The Neumann gap of a polyomino of 23 squares

· A B C · · ·
D E F G H I ·
J K L M N O ·
P · Q R S T U
V · · W · · ·

With ∂ψ/∂n = 0 on the boundary of these 23 unit squares, the continuum −∇² has λ₁ = 0. Bound λ₂. Refine the bounds with high-order elements.

Bounds are rounded outwards (lower ones down, upper ones up). Widths come from the printed bounds.

Let m be the mean of ψ on a square. Over adjacent pairs, Σ(m − m′)² ≤ ∫|∇ψ|², and the variance within the squares is at most ∫|∇ψ|²/π². Adding the variances between and within them gives 1/λ₂ ≤ 1/a + 1/π², where a is the gap of the squares' graph Laplacian.

Dropping AE, BF, DJ, EK, FL, HN, IO, QR, RS and ST leaves a tree. Join every pair of squares by its path. By Cauchy–Schwarz, 23/a is at most the largest total length of the paths through one link.

link | smaller side | sizes | each side's summed distances to it | total length
GM | ABCDEFGHI | 9, 14 | 15, 32 | 9×14 + 14×15 + 9×32 = 624
LM | JKLPQV | 6, 17 | 11, 39 | 6×17 + 17×11 + 6×39 = 523
MN | NOSTU | 5, 18 | 7, 44 | 5×18 + 18×7 + 5×44 = 436
KL | JKPV | 4, 19 | 6, 57 | 4×19 + 19×6 + 4×57 = 418
JK | JPV | 3, 20 | 3, 76 | 3×20 + 20×3 + 3×76 = 348
NO | OTU | 3, 20 | 3, 63 | 3×20 + 20×3 + 3×63 = 309
CG | ABC | 3, 20 | 3, 55 | 3×20 + 20×3 + 3×55 = 285
FG | DEF | 3, 20 | 3, 55 | 3×20 + 20×3 + 3×55 = 285
JP | PV | 2, 21 | 1, 96 | 2×21 + 21×1 + 2×96 = 255
OT | TU | 2, 21 | 1, 83 | 2×21 + 21×1 + 2×83 = 229
BC | AB | 2, 21 | 1, 75 | 2×21 + 21×1 + 2×75 = 213
EF | DE | 2, 21 | 1, 75 | 2×21 + 21×1 + 2×75 = 213
GH | HI | 2, 21 | 1, 58 | 2×21 + 21×1 + 2×58 = 179
MR | RW | 2, 21 | 1, 53 | 2×21 + 21×1 + 2×53 = 169
PV | V | 1, 22 | 0, 117 | 22 + 117 = 139
TU | U | 1, 22 | 0, 104 | 22 + 104 = 126
AB | A | 1, 22 | 0, 96 | 22 + 96 = 118
DE | D | 1, 22 | 0, 96 | 22 + 96 = 118
HI | I | 1, 22 | 0, 79 | 22 + 79 = 101
RW | W | 1, 22 | 0, 74 | 22 + 74 = 96
NS | S | 1, 22 | 0, 68 | 22 + 68 = 90
LQ | Q | 1, 22 | 0, 66 | 22 + 66 = 88

So a ≥ 23/624 and λ₂ ≥ 0.0367. The full Laplacian has the diagonal (2, 3, 2, 2, 4, 4, 4, 3, 2, 3, 3, 4, 4, 4, 3, 2, 2, 4, 3, 3, 1, 1, 1). With 0.158 taken off it, the pivots are 1.84, 2.30, 1.41, 1.84, 2.59, 2.61, 2.38, 2.42, 1.43, 2.14, 1.52, 2.05, 2.20, 2.39, 1.24, 0.538, −0.319, 21.6, 3.51, 2.42, 0.429, 0.060, 0.0047. Only Q's is negative, so a > 0.158 and λ₂ ≥ 0.155. From above, try a bilinear ψ with these corner values:

  ·   5   4   1   0   ·   ·   ·
 10   7   4   1  −3  −8 −10   ·
 12   9   4  −1  −5  −9 −10   ·
 16  13   2  −3  −7 −10 −12 −14
 21  21  −2  −4  −7 −10 −13 −14
 23  23   ·  −6  −6   ·   ·   ·

Summed from A to W, ∫|∇ψ|² = (34 + 54 + 60 + 78 + 106 + 106 + 120 + 136 + 16 + 150 + 426 + 174 + 120 + 88 + 28 + 276 + 120 + 76 + 54 + 40 + 16 + 24 + 24)/6 = 1163/3, ∫ψ² = (916 + 252 + 30 + 3288 + 1348 + 196 + 204 + 1474 + 3088 + 5700 + 1968 + 96 + 636 + 2206 + 3796 + 11478 + 168 + 1030 + 2628 + 4576 + 6328 + 17436 + 1200)/36 = 35021/18 and ∫ψ = −3/4. Without its mean, ψ gives λ₂ ≤ 0.200. On triangles of diameter h, Crouzeix–Raviart elements with Liu's correction, and conforming linear ones, give these lower and upper bounds:

h | edges | lower | upper | width/upper | time
1 | 152 | 0.167 | 0.200 | 17% | 8 ms
1/2 | 580 | 0.176 | 0.189 | 6.9% | 20 ms
1/4 | 2264 | 0.1797 | 0.1845 | 2.6% | 30 ms
1/8 | 8944 | 0.1811 | 0.1830 | 1.0% | 0.3 s (also bounding λ₃ to λ₆)

The finest mesh also proves λ₃ ≥ ρ = 0.412. For a normalized trial state u of energy Λ < ρ and a field σ with div σ = −Λu and σ·n = 0 on the walls, let η² = ∫|σ − ∇u|². Lehmann–Goerisch gives 1/λ₂ ≤ 1/Λ + ρη²/(Λ²(ρ − Λ)).

degree | triangles | η² | lower | upper Λ | width/upper | time
2 | 92 | 0.00352 | 0.1783 | 0.18454 | 3.4% | 10 ms
3 | 260, graded | 4.65×10⁻⁵ | 0.181994 | 0.182078 | 0.046% | 30 ms
4 | 428, graded | 1.3×10⁻⁶ | 0.1820428 | 0.1820452 | 0.0013% | 60 ms